Hydrogen in a hard sphere with a cubic field and a square-planar field

In atomic units and without spin, H = ½p² − 1/r + 0.006(x⁴ + y⁴ + z⁴ − 3x²y² − 3y²z² − 3z²x²) + 0.005(x⁴ − 6x²y² + y⁴) in the continuum ball r < 4, with ψ = 0 at its wall. Enclose E, the lowest level with L_z ≡ 2 mod 4, odd parity in y and odd parity in z. Levels are counted within that sector.

Bounds are rounded outwards (lower ones and floors down, upper ones up). Gaps come from the printed numbers.

Split off U = 0.006(x⁴ + y⁴ + z⁴ − 3x²y² − 3y²z² − 3z²x²) + 0.005(x⁴ − 6x²y² + y⁴), which is at least −1.024 − 1.28 = −2.304 in the ball. The rest separates, and local energies bound its first levels:
level | orbital (m) | at least | with U = −2.304
1 | 4f (2) | 1.1430 | −1.1610
2 | 6h (2) | 2.3869 | 0.0829
3 | 5f (2) | 2.9223 | 0.6183
4 | 8k (2) | 3.9163 | 1.6123
5 | 8k (6) | 3.9163 | 1.6123
6 | 7h (2) | 4.8380 | 2.5340

Try f = r³(4 − r)Y(3, 2), where Y(ℓ, m) are normalized spherical harmonics with Condon–Shortley signs, taken real and going as sin mφ.
  (x⁴ + y⁴ + z⁴ − 3x²y² − 3y²z² − 3z²x²)Y(3, 2) = r⁴[−(4/11)Y(3, 2) + (5√858/858)Y(7, 6) + (5√6/66)Y(7, 2)], and ⟨r⁴⟩ = 8448/91.
  (x⁴ − 6x²y² + y⁴)Y(3, 2) = r⁴[−(8/33)Y(3, 2) + (16√11/429)Y(5, 2) + (4√858/429)Y(7, 6) − (0.022839)Y(7, 2)], and ⟨r⁴⟩ = 8448/91.
With ⟨½p²⟩ = 55/32 and ⟨1/r⟩ = 11/32, ⟨H⟩ ≈ 55/32 − 0.34375 − 0.20255 − 0.11253, so E ≤ 1.0600, and the variance is 1.340. Temple's bound E ≥ ⟨H⟩ − variance/(ρ − ⟨H⟩) needs a floor ρ under level 2 but above ⟨H⟩, and 0.0829 is too low.

To raise it, replace U by sU − 2.304(1 − s), so that every level rises with s. A floor ρ for one level then stays valid at larger s. There, each negative root of (H − ρ)v = μ(H − ρ)²v in a basis gives a floor ρ + 1/μ for one of the levels below (Lehmann). With 100 polynomials, and each s chosen beforehand from their Ritz values:
s | floor used | new floors, from level 1 | seconds, given the matrices
0.35 | 2.5340 for level 6 | −0.4346, 0.8272, 1.3541, 2.3508, 2.4153 | 0.004
0.8 | 2.3508 for level 4 | 0.4888, 1.7691, 2.2933 | 0.003
1 | 2.2933 for level 3 | 0.8952, 2.1821 | 0.003
With ρ = 2.1821 as the floor for level 2, the single function f gives E ≥ 1.05992 − 1.340/1.122 ≥ −0.2. Three orthogonal functions, each normalized, do better:
function | row of H | row of H² | coefficient
r³(4 − r)Y(3, 2) | 1.0599, 0.6167, 0.2524 | 2.4636, 6.4865, 1.7309 | 50
r³(4 − r)(r − 3)Y(3, 2) | 0.6167, 3.5106, 0.2102 | 6.4865, 27.5383, 2.7007 | −12
r⁷(4 − r)Y(7, 6) | 0.2524, 0.2102, 4.9766 | 1.7309, 2.7007, 45.1374 | −1
That mixture has ⟨H⟩ ≈ 2400.0178/2645 ≈ 0.9074, ⟨H²⟩ ≈ 2277.5794/2645 ≈ 0.8611 and variance 0.0377, so 0.877 ≤ E ≤ 0.908.

Lehmann's lower bound is Temple's for the best mixture. Here it and Ritz's upper bound use polynomials in r, x, y and z that vanish at the wall, and Δ ≈ 1.29 is the distance to level 2.
degree | functions | Lehmann from 2.1821 | Ritz | gap/Δ | seconds, given the matrices
4 | 1 | −0.2 | 1.1 | 1.0 | 0.002
5 | 2 | 0.873 | 0.914 | 0.032 | 0.002
6 | 4 | 0.874 | 0.912 | 0.029 | 0.003
7 | 6 | 0.876 | 0.912 | 0.028 | 0.003
8 | 10 | 0.882 | 0.900 | 0.014 | 0.003
10 | 20 | 0.89470 | 0.89532 | 4.8e-4 | 0.003
12 | 35 | 0.89510 | 0.89525 | 1.2e-4 | 0.003
14 | 56 | 0.8952066 | 0.8952101 | 2.7e-6 | 0.004
17 | 100 | 0.89520952 | 0.89520971 | 1.5e-7 | 0.006
The first floor, 0.0829, is below E itself.

The best function has ⟨x⁴ + y⁴ + z⁴ − 3x²y² − 3y²z² − 3z²x²⟩ ≈ −28.7 (f has −33.8) and ⟨x⁴ − 6x²y² + y⁴⟩ ≈ −21.3 (f has −22.5), and its largest weights are 0.9927 on Y(3, 2), 0.0047 on Y(7, 6), 0.0019 on Y(5, 2), 6.1e-4 on Y(7, 2) and 1.2e-5 on Y(11, 10) (uncertified).

Scaling the applied fields:
factor | steps in s | level 2's floor before | after | lower | upper
0.1 | 1 | 2.1565 | 2.3702 | 1.120897 | 1.120898
0.3 | 1 | 1.6957 | 2.3343 | 1.074914 | 1.074915
0.7 | 2 | 0.7741 | 2.1795 | 0.975965 | 0.975966
1 | 3 | 0.0829 | 2.1821 | 0.895209 | 0.895210
1.3 | 5 | −0.6083 | 2.1042 | 0.808413 | 0.808415